Testing second-order perturbation theory for a quadratic-plus-quartic potential in two dimensions

(a) A particle in two dimensions has H = −∇² + V with V = r⁴/3 + 9r²/10 (ħ²/2m = 1). E₀ is its lowest energy with angular momentum ℓ = 1. Let C be the energy through second order in P = r⁴/3 − r²/10. First order is too high and the second-order term is negative, which suggests E₀ ≥ C. Prove or refute this.
(b) As in (a), with ℓ = 3.

Bounds are rounded outwards (lower ones down, upper ones up), and in the proof C is rounded towards E₀. Gaps and percentages come from the rounded numbers as printed.

(a) Writing ψ = re^(iθ)f(r) makes f a radial function in 4 dimensions, with ∇²f = f″ + 3f′/r and weight r³.

Without P the state is φ = e^(−r²/2), at energy 4. Averaging over the normalized φ², ⟨rⁿ⁺²⟩/⟨rⁿ⟩ = (n + 4)/2, so ⟨r²⟩ = 2, ⟨r⁴⟩ = 6, ⟨r⁶⟩ = 24 and ⟨r⁸⟩ = 120. Then the first order is ⟨r⁴/3 − r²/10⟩ = 2 − 1/5 = 9/5. The correction gφ solves −∇²g + 2rg′ = −r⁴/3 + r²/10 + 9/5, and matching powers gives g = −r⁴/24 − 9r²/40. The second order is
  ⟨g(P − 9/5)⟩ = ⟨−r⁸/72 − 17r⁶/240 + 39r⁴/400 + 81r²/200⟩ = −5/3 − 17/10 + 117/200 + 81/100 = −1183/600
so C = 4 + 9/5 − 1183/600 = 2297/600 < 3.8284.

For real W(r), integrating ‖f′ + Wf‖² by parts gives H = A†A + U, with A = d/dr + W and U = V + div W − W², where div W = W′ + 3W/r (it is enough to treat f that vanish near r = 0). As A†A ≥ 0, E₀ ≥ inf U, and a number lies under U if the difference can be written with no negative term. With W = ar, U = r⁴/3 + (9/10 − a²)r² + 4a, and inf U is largest near a = 1.37. For W = 3r/2,
  div W = 6 and W² = 9r²/4
  U = r⁴/3 − 27r²/20 + 6
  U − 37/8 = r⁴/3 − 27r²/20 + 11/8 = (1/3)(r² − 81/40)² + 13/1600 ≥ 0
so E₀ ≥ 37/8 = 4.625. That exceeds C, so the claim is true here.

Upper bound. The mean energy of any trial state is at least E₀. The state f = e^(−ar²/2) has ⟨rⁿ⁺²⟩/⟨rⁿ⟩ = (n + 4)/(2a), and kinetic energy 2a. So ⟨H⟩ = 2a + 2/a² + 9/(5a), which has a minimum near a = 1.50, and a = 3/2 gives E₀ ≤ 3 + 8/9 + 6/5 = 229/45 < 5.0889.

A more flexible state does better. Take f = (1 + r²/2)φ with φ = e^(−r²), so that f′/φ = −r³ − r. Averaging over the normalized φ², ⟨rⁿ⁺²⟩/⟨rⁿ⟩ = (n + 4)/4, so ⟨r²⟩ = 1, ⟨r⁴⟩ = 3/2, ⟨r⁶⟩ = 3 and ⟨r⁸⟩ = 15/2. Then
  norm = ⟨r⁴/4 + r² + 1⟩ = 3/8 + 1 + 1 = 19/8
  kinetic = ⟨r⁶ + 2r⁴ + r²⟩ = 3 + 3 + 1 = 7
  potential = ⟨r⁸/12 + 67r⁶/120 + 37r⁴/30 + 9r²/10⟩ = 5/8 + 67/40 + 37/20 + 9/10 = 101/20
and E₀ ≤ (7 + 101/20)/(19/8) = 482/95 < 5.0737.

So 4.6250 ≤ E₀ ≤ 5.0737, a gap of 8.8% of the height above the bottom of the well. Numerically (uncertified) E₀ ≈ 5.07063. On the same scale the lower bound misses it by 8.8%, and the upper bounds 5.0889 and 5.0737 by 0.36% and 0.061%. C ≈ 3.82833 lies below the numerical E₀ by 24% of that scale.

(b) Writing ψ = r³e^(3iθ)f(r) makes f a radial function in 8 dimensions, with ∇²f = f″ + 7f′/r and weight r⁷.

Without P the state is φ = e^(−r²/2), at energy 8. Averaging over the normalized φ², ⟨rⁿ⁺²⟩/⟨rⁿ⟩ = (n + 8)/2, so ⟨r²⟩ = 4, ⟨r⁴⟩ = 20, ⟨r⁶⟩ = 120 and ⟨r⁸⟩ = 840. Then the first order is ⟨r⁴/3 − r²/10⟩ = 20/3 − 2/5 = 94/15. The correction gφ solves −∇²g + 2rg′ = −r⁴/3 + r²/10 + 94/15, and matching powers gives g = −r⁴/24 − 47r²/120. The second order is
  ⟨g(P − 94/15)⟩ = ⟨−r⁸/72 − 91r⁶/720 + 1081r⁴/3600 + 2209r²/900⟩ = −35/3 − 91/6 + 1081/180 + 2209/225 = −1101/100
so C = 8 + 94/15 − 1101/100 = 977/300 < 3.257.

For real W(r), integrating ‖f′ + Wf‖² by parts gives H = A†A + U, with A = d/dr + W and U = V + div W − W², where div W = W′ + 7W/r (it is enough to treat f that vanish near r = 0). With W = ar, U = r⁴/3 + (9/10 − a²)r² + 8a, and inf U is largest near a = 1.60. For W = 3r/2,
  div W = 12 and W² = 9r²/4
  U = r⁴/3 − 27r²/20 + 12
  U − 85/8 = r⁴/3 − 27r²/20 + 11/8 = (1/3)(r² − 81/40)² + 13/1600 ≥ 0
so E₀ ≥ 85/8 = 10.625. That exceeds C, so the claim is true here.

Upper bound. The state f = e^(−ar²/2) has ⟨rⁿ⁺²⟩/⟨rⁿ⟩ = (n + 8)/(2a), and kinetic energy 4a. So ⟨H⟩ = 4a + 20/(3a²) + 18/(5a), which has a minimum near a = 1.69, and a = 5/3 gives E₀ ≤ 20/3 + 12/5 + 54/25 = 842/75 < 11.227.

A more flexible state does better. Take f = (1 + 3r²/10)φ with φ = e^(−r²), so that f′/φ = −3r³/5 − 7r/5. Averaging over the normalized φ², ⟨rⁿ⁺²⟩/⟨rⁿ⟩ = (n + 8)/4, so ⟨r²⟩ = 2, ⟨r⁴⟩ = 5, ⟨r⁶⟩ = 15 and ⟨r⁸⟩ = 105/2. Then
  norm = ⟨9r⁴/100 + 3r²/5 + 1⟩ = 9/20 + 6/5 + 1 = 53/20
  kinetic = ⟨9r⁶/25 + 42r⁴/25 + 49r²/25⟩ = 27/5 + 42/5 + 98/25 = 443/25
  potential = ⟨3r⁸/100 + 281r⁶/1000 + 131r⁴/150 + 9r²/10⟩ = 63/40 + 843/200 + 131/30 + 9/5 = 3587/300
and E₀ ≤ (443/25 + 3587/300)/(53/20) = 8903/795 < 11.199.

So 10.625 ≤ E₀ ≤ 11.199, a gap of 5.1% of the height above the bottom of the well. Numerically (uncertified) E₀ ≈ 11.1915. On the same scale the lower bound misses it by 5.1%, and the upper bounds 11.227 and 11.199 by 0.32% and 0.067%. C ≈ 3.2567 lies below the numerical E₀ by 71% of that scale.